Pairing of 8 active electrons in shells of a cubic grain: quasi-spin bounds

The model keeps four levels at ε = 0, 3, 6, 8 (in model units), with room for Ω = 1, 3, 3, 3 time-reversed pairs. All 8 electrons are paired (seniority 0). With p_j pairs in level j, and S₊ = Σ S_j₊ creating a pair in any state,
H = 6 p₂ + 12 p₃ + 16 p₄ − G S₊S₋, G = 4.
Bound the lowest energy E in this sector.

After allowing for any numerical error, bounds are rounded outwards (lower ones down, upper ones up), and the terms that go into them to the safe side. Gaps come from the printed numbers, unless stated otherwise.

The levels are quasi-spins 1/2, 3/2, 3/2, 3/2, with S_j₊S_j₋ = p_j(Ω_j − p_j + 1). The Fermi sea p = (1, 3, 0, 0) gives E ≤ 18 − 4·(1·1 + 3·1) = 2. The total quasi-spin is ≤ 5, so its Casimir gives S₊S₋ ≤ 4·7 = 28 and E ≥ 18 − 4·28 = −94. The state φ that attains 28 fills each level to 2/5, and has energy (2/5)·102 − 112 ≤ −71.2.

Cauchy–Schwarz. With weights w = 0.16, 0.28, 0.28, 0.28 of sum 1, S₊S₋ ≤ Σ S_j₊S_j₋/w_j, so H ≥ Σ f_j(p_j) with convex f_j:
f₁ = −(4/0.16) p(2 − p), increments −25.0
f₂ = 6 p − (4/0.28) p(4 − p), increments −36.9, −8.3, 20.3
f₃ = 12 p − (4/0.28) p(4 − p), increments −30.9, −2.3, 26.3
f₄ = 16 p − (4/0.28) p(4 − p), increments −26.9, 1.7, 30.3
The 4 smallest increments end at −25.0 (next: −8.3) and give p = (1, 1, 1, 1), so E ≥ −25 − 36.86 − 30.86 − 26.86 ≥ −119.6.

Schur complement. The state φ draws 4 of 10 places without replacement, so its energy variance is (4·6/9)·[1308/10 − (102/10)²] ≤ 71.36. Orthogonal to φ the quasi-spin is ≤ 4, so S₊S₋ ≤ 3·6 and H ≥ 18 − 4·18 = −54. The lower root of (−71.2 − E)(−54 − E) = 71.36 gives E ≥ −74.66.

Two-level pieces. Write H as a sum of three pieces, each with one step of the spectrum and a share of G, so that E is at least the sum of their minima. With q pairs above level k, a piece is tridiagonal in q, for two quasi-spins that Perron–Frobenius makes maximal.
k | piece | quasi-spins | q | lowest ≥
1 | 6 q − 1.12 S₊S₋ | 1/2, 9/2 | 3 to 4 | −10.57
2 | 6 q − 1.8 S₊S₋ | 2, 3 | 0 to 4 | −37.30
3 | 4 q − 1.08 S₊S₋ | 7/2, 3/2 | 0 to 3 | −26.24
Piece 1 has diagonal (−6.64, −2.88) and off-diagonal −1.12·(√24). Shifted by 10.57, its pivots are 3.93, 0.030 > 0.
Piece 2 has diagonal (−7.2, −15.6, −16.8, −10.8, 2.4) and off-diagonal −1.8·(√24, √60, √72, √48). Shifted by 37.30, its pivots are 30.1, 19.1, 10.3, 3.92, 0.017 > 0.
Piece 3 has diagonal (−17.28, −15.44, −9.28, 1.2) and off-diagonal −1.08·(√48, √60, 6). Shifted by 26.24, its pivots are 8.96, 4.55, 1.58, 0.93 > 0.
Summing all three, E ≥ −74.11.

Barta. No off-diagonal element of H is positive, so E is at least the least local energy Hψ/ψ of any ψ > 0. With the amplitude Π x_j^p_j on each placement of the 4 pairs, Hψ/ψ = Σ 2ε_j p_j − G[4 + (Σ p_j/x_j)(Σ (Ω_j − p_j) x_j)]. For x = 1, 0.8694, 0.7407, 0.6769, the five lowest of the 22 fillings p and the highest are
(0, 0, 1, 3): 60 − 4·(4 + 5.7821·5.0896) ≥ −73.72
(1, 3, 0, 0): 18 − 4·(4 + 4.4507·4.2528) ≥ −73.72
(0, 0, 3, 1): 52 − 4·(4 + 5.5276·4.962) ≥ −73.72
(1, 0, 3, 0): 36 − 4·(4 + 5.050223·4.6389) ≥ −73.71
(0, 0, 2, 2): 56 − 4·(4 + 5.6548·5.0258) ≥ −73.68
(0, 3, 0, 1): 34 − 4·(4 + 4.92798·4.5759) ≥ −72.20
So E ≥ −73.72.

The projected BCS state (S₁₊ + 0.86 S₂₊ + 0.74 S₃₊ + 0.67 S₄₊)⁴|0⟩/4! has a squared norm of about 29.7, the t⁴ coefficient of (1 + t) (1 + 0.7396 t)³ (1 + 0.5476 t)³ (1 + 0.4489 t)³. It has ⟨p⟩ ≈ 0.539, 1.37, 1.12, 0.973 and, from unrounded values, Σ 2ε_j⟨p_j⟩ ≤ 37.224 and ⟨S₊S₋⟩ ≥ 27.55588, so E ≤ 37.224 − 4·27.55588 ≤ −72.999. Barta's least and greatest local energies Hψ/ψ for a converged ψ > 0 (22 components, 10 ms) give −73.001 ≤ E ≤ −73.000, with ⟨p⟩ ≈ 0.541, 1.37, 1.12, 0.972. That upper bound is a gain of 75 on the sea, of which this projected state misses 0.0013%.

The column G = 4 gives the gap from each lower bound above to −73.000, as a share of that gain. The other two use their own gains, and retuned, unrounded bounds.
method | G = 1 | G = 4 | G = 16 | time
Casimir | 197% | 28% | 6.2% | <1 ms
Cauchy–Schwarz | 135% | 62% | 48% | 50 ms
Schur | 125% | 2.2% | 0.020% | <1 ms
two-level pieces | 30% | 1.5% | 0.076% | 20 ms
Barta | 23% | 0.96% | 0.050% | 20 ms